Free energy of a spin-1 Heisenberg cluster of five sites

Quantum spins a, b, c, d, e of size 1 have H = ΣJ S·S′ = 2 (a·c + a·e + b·c + b·e + c·e) + a·d + b·d. With ħ and Boltzmann's constant 1, bound F = −T ln Z at T = 4.

Bounds are rounded outwards (lower ones down, upper ones up), and the gaps between them come from the printed numbers.

There are 3⁵ = 243 states. With X = S(S + 1) = 2, the means mₙ of Hⁿ over them are m₁ = 0, m₂ = ΣJ²XX′/3 = (5×4×2² + 2×2²)/3 = 88/3 and, with two triangles, ace and bce, m₃ = (2/3)ΣΠ(JX) − ΣJ³XX′/6 = (2/3)(2×64) − 168/6 = 172/3. Exact integer traces give the next ones as 20480/9, 83660/9, 243208, 109481428/81.

Adding angular momenta, 2 (a·c + a·e + c·e) ≥ −6, d·(a + b) ≥ −3 and 2 b·(c + e) ≥ −6, so H ≥ −15. Parallel spins give the ceiling 12.

Z/243 is the mean over the spectrum of φ(x) = exp(−(1/4)x), whose derivatives alternate in sign. A Gauss, Radau or Lobatto rule replaces the spectrum by a few weighted nodes with the same first K moments. It fixes none, one or both of those two ends as nodes, and the others are the roots of an orthogonal polynomial. By Hermite's remainder it overestimates Z if it has a node at −15, and otherwise underestimates it.
K = 2: Radau gives (88/763) φ(−15) + (675/763) φ(88/45) ≈ 4.904 + 0.543, so F ≥ −28.753.
   Radau gives (54/65) φ(−22/9) + (11/65) φ(12) ≈ 1.5307 + 0.0084, so F ≤ −23.697.
K = 3: Lobatto gives 0.04686 φ(−15) + 0.8280 φ(−109/113) + 0.1251 φ(12) ≈ 1.993 + 1.054 + 0.006, so F ≥ −26.437.
   Gauss, from the roots of 66x² − 129x − 1936, gives 0.58879 φ(−4.5262) + 0.4112 φ(6.481) ≈ 1.826 + 0.081, so F ≤ −24.554.
K = 4: Radau, from the roots of 44547x² − 219003x − 1048708, gives 0.021045 φ(−15) + 0.6817 φ(−2.981) + 0.29729 φ(7.897) ≈ 0.895 + 1.436 + 0.041, so F ≥ −25.428.
   Radau, from the roots of 4515x² + 17562x − 67939, gives 0.365933 φ(−6.28419) + 0.5527 φ(2.394) + 0.08134 φ(12) ≈ 1.7608 + 0.3038 + 0.0040, so F ≤ −24.879.
K = 5: Lobatto, from the roots of x² + 1.140323x − 17.69945, gives 0.009508 φ(−15) + 0.480755 φ(−4.81569) + 0.4395 φ(3.675) + 0.07019 φ(12) ≈ 0.4043 + 1.6024 + 0.1754 + 0.0035, so F ≥ −25.100.
   Gauss, from the roots of x³ − 2.4298x² − 72.827x + 13.940, gives 0.23456 φ(−7.512) + 0.59639 φ(0.1903) + 0.16905 φ(9.751) ≈ 1.5341 + 0.5687 + 0.0148, so F ≤ −24.973.
K = 6: Radau, from the roots of x³ − 5.8457x² − 56.033x + 94.357, gives 0.005268 φ(−15) + 0.34569 φ(−6.0334) + 0.5152 φ(1.508) + 0.1338 φ(10.37) ≈ 0.2240 + 1.5623 + 0.3534 + 0.0100, so F ≥ −25.034.
   Radau, from the roots of x³ + 5.0952x² − 43.557x − 99.292, gives 0.13120 φ(−8.7706) + 0.5408 φ(−1.996) + 0.2696 φ(5.672) + 0.05843 φ(12) ≈ 1.175 + 0.891 + 0.065 + 0.003, so F ≤ −25.004.

Twenty traces took 0.02 s. Gaps are relative to −T ln 243 − F, which is 3.04 at the last row's midpoint.
K | F ≥ | F ≤ | gap
6 | −25.034 | −25.004 | 0.99%
7 | −25.0156 | −25.0106 | 0.16%
8 | −25.01297 | −25.01207 | 0.030%
9 | −25.01234 | −25.01223 | 0.0036%
10 | −25.012283 | −25.012266 | 0.00056%
11 | −25.0122714 | −25.0122696 | 5.9×10⁻⁵%
For the lower bound at K = 6, the bond-by-bond floor −24 gives −25.085, and the floor −11.49 from a certified diagonalization gives −25.021.

The susceptibility has χT = tr M²e^(−H/T)/Z, with M = ΣSᶻ. The same rules bound that trace, on the spectrum weighted by M², and it is divided by the opposite bound on Z. The mean of M² over all states is ΣX/3 = 10/3, that of M²H is (2/9)ΣJXX′ = 32/3, and higher powers of H give 3688/27, 29656/27, 1096744/81, 11050904/81. With K = 12:
T | F ≥ | F ≤ | χT ≥ | χT ≤
16 | −88.767 | −88.766 | 2.741 | 2.742
8 | −45.617 | −45.616 | 2.288 | 2.289
4 | −25.013 | −25.012 | 1.673 | 1.674
2 | −16.104 | −16.103 | 1.039 | 1.041
1 | −13.08 | −13.02 | 0.61 | 0.74